Necessary and sufficient conditions for the well r/(e^r − 1) to bind in two dimensions

In the continuum in two dimensions, H = −∇² − g v(r) (ħ = 1, mass ½), with v(r) = r/(e^r − 1). For angular momenta m = 1, 2, 3, 4, 5, 7 and 15, bound the coupling at which the first bound state appears.

Bounds and their coefficients are rounded outwards (lower bounds down, sufficient couplings up). The table of lower bounds and the errors come from the printed numbers.

With t = ln r and λ = m, a sector binds exactly when some w(t), which stands for the radial function, has ∫(w′² + λ²w²) dt < g∫q w² dt, where q = r²v. Hölder's inequality and the sharp Sobolev inequality on the line then require g^p I(p) ≥ C(2λ)^(2p−1), with I(p) = ∫q^p dt and C = p^p Γ(p)²/((p − 1)^(p−1) Γ(2p)) (Glaser–Martin–Grosse–Thirring). p = 1 is Bargmann's condition.

I(1) = ∫ r²/(e^r − 1) dr ≈ 2.40411, so g ≥ 0.83190λ
I(5/4) = ∫ r^(11/4) (1/(e^r − 1))^(5/4) dr ≈ 2.32245, so g ≥ 1.3140λ^(6/5)
I(3/2) = ∫ r^(7/2) (1/(e^r − 1))^(3/2) dr ≈ 2.29780, so g ≥ 1.4665λ^(4/3)
I(2) = ∫ r⁵/(e^r − 1)² dr ≈ 2.35016, so g ≥ 1.5064λ^(3/2)
I(3) = ∫ r⁸/(e^r − 1)³ dr ≈ 2.70133, so g ≥ 1.3864λ^(5/3)
I(4) = ∫ r¹¹/(e^r − 1)⁴ dr ≈ 3.30900, so g ≥ 1.2722λ^(7/4)
I(6) = ∫ r¹⁷/(e^r − 1)⁶ dr ≈ 5.43177, so g ≥ 1.1253λ^(11/6)
p → ∞ is Hardy's bound. q peaks at r ≈ 2.82, where dq/dr = 3r²/(e^r − 1) − r³e^r/(e^r − 1)² vanishes, and q ≤ 2931/2062 gives g ≥ 0.70351λ².

The resulting lower bounds on g are:
m | p = 1 | 5/4 | 3/2 | 2 | 3 | 4 | 6 | ∞
1 | 0.831 | 1.31 | 1.466 | 1.506 | 1.38 | 1.27 | 1.12 | 0.703
2 | 1.66 | 3.01 | 3.69 | 4.26 | 4.401 | 4.27 | 4.01 | 2.81
3 | 2.49 | 4.91 | 6.34 | 7.82 | 8.651 | 8.699 | 8.43 | 6.33
4 | 3.32 | 6.93 | 9.31 | 12.0 | 13.97 | 14.393 | 14.29 | 11.2
5 | 4.15 | 9.06 | 12.5 | 16.8 | 20.2 | 21.26 | 21.513 | 17.5
7 | 5.82 | 13.5 | 19.6 | 27.8 | 35.5 | 38.3 | 39.86 | 34.4
15 | 12.4 | 33.8 | 54.2 | 87.5 | 126 | 145 | 161.2 | 158

Any trial w gives a sufficient coupling, the left side's integral over the right's. Calogero's has a kink at r = R, and the Sobolev optimizers are smooth.
m = 1: min(r/R, R/r) with R = 2.6 gives 2/1.0412, or 1.93. sech(ln(r/2.5)) gives (8/3)/1.74689, or 1.5266.
m = 2: min(r/R, R/r)² with R = 2.7 gives 4/0.63201, or 6.33. sech²(ln(r/2.6)) gives (32/5)/1.43976, or 4.446.
m = 3: min(r/R, R/r)³ with R = 2.8 gives 6/0.44628, or 13.45. sech³(ln(r/2.6)) gives (384/35)/1.25236, or 8.761.
m = 4: min(r/R, R/r)⁴ with R = 2.8 gives 8/0.34296, or 23.4. sech³(4 ln(r/2.7)/3) gives (512/35)/1.010401, or 14.478.
m = 5: min(r/R, R/r)⁵ with R = 2.8 gives 10/0.27772, or 36.1. sech⁵(ln(r/2.7)) gives (5120/231)/1.02599, or 21.604.
m = 7: min(r/R, R/r)⁷ with R = 2.8 gives 14/0.20059, or 69.8. sech⁵(7 ln(r/2.7)/5) gives (1024/33)/0.773405, or 40.13.
m = 15: min(r/R, R/r)¹⁵ with R = 2.8 gives 30/0.094500, or 318. sech⁸(15 ln(r/2.8)/8) gives (196608/2431)/0.471681, or 171.5.

A validated node count gives the true thresholds, and relative errors are measured from the middle of its interval. The table has them for the better upper bound and for the best finite p above. Its last columns share out the latter's loss, unless that is negligible, between the two inequalities, in the true state (uncertified).
m | between | upper bound's error | p | its error | Hölder's share | Sobolev's
1 | 1.52070 and 1.52071 | 0.39% | 2 | 0.97% | 75% | 25%
2 | 4.4294 and 4.4295 | 0.37% | 3 | 0.64% | 69% | 31%
3 | 8.7368 and 8.7369 | 0.28% | 4 | 0.43% | 65% | 35%
4 | 14.4476 and 14.4477 | 0.21% | 4 | 0.38% | 64% | 36%
5 | 21.5635 and 21.5636 | 0.19% | 6 | 0.23% | 60% | 40%
7 | 40.013 and 40.014 | 0.29% | 6 | 0.38% | 58% | 42%
15 | 170.08 and 170.09 | 0.83% | 6 | 5.2% | 53% | 47%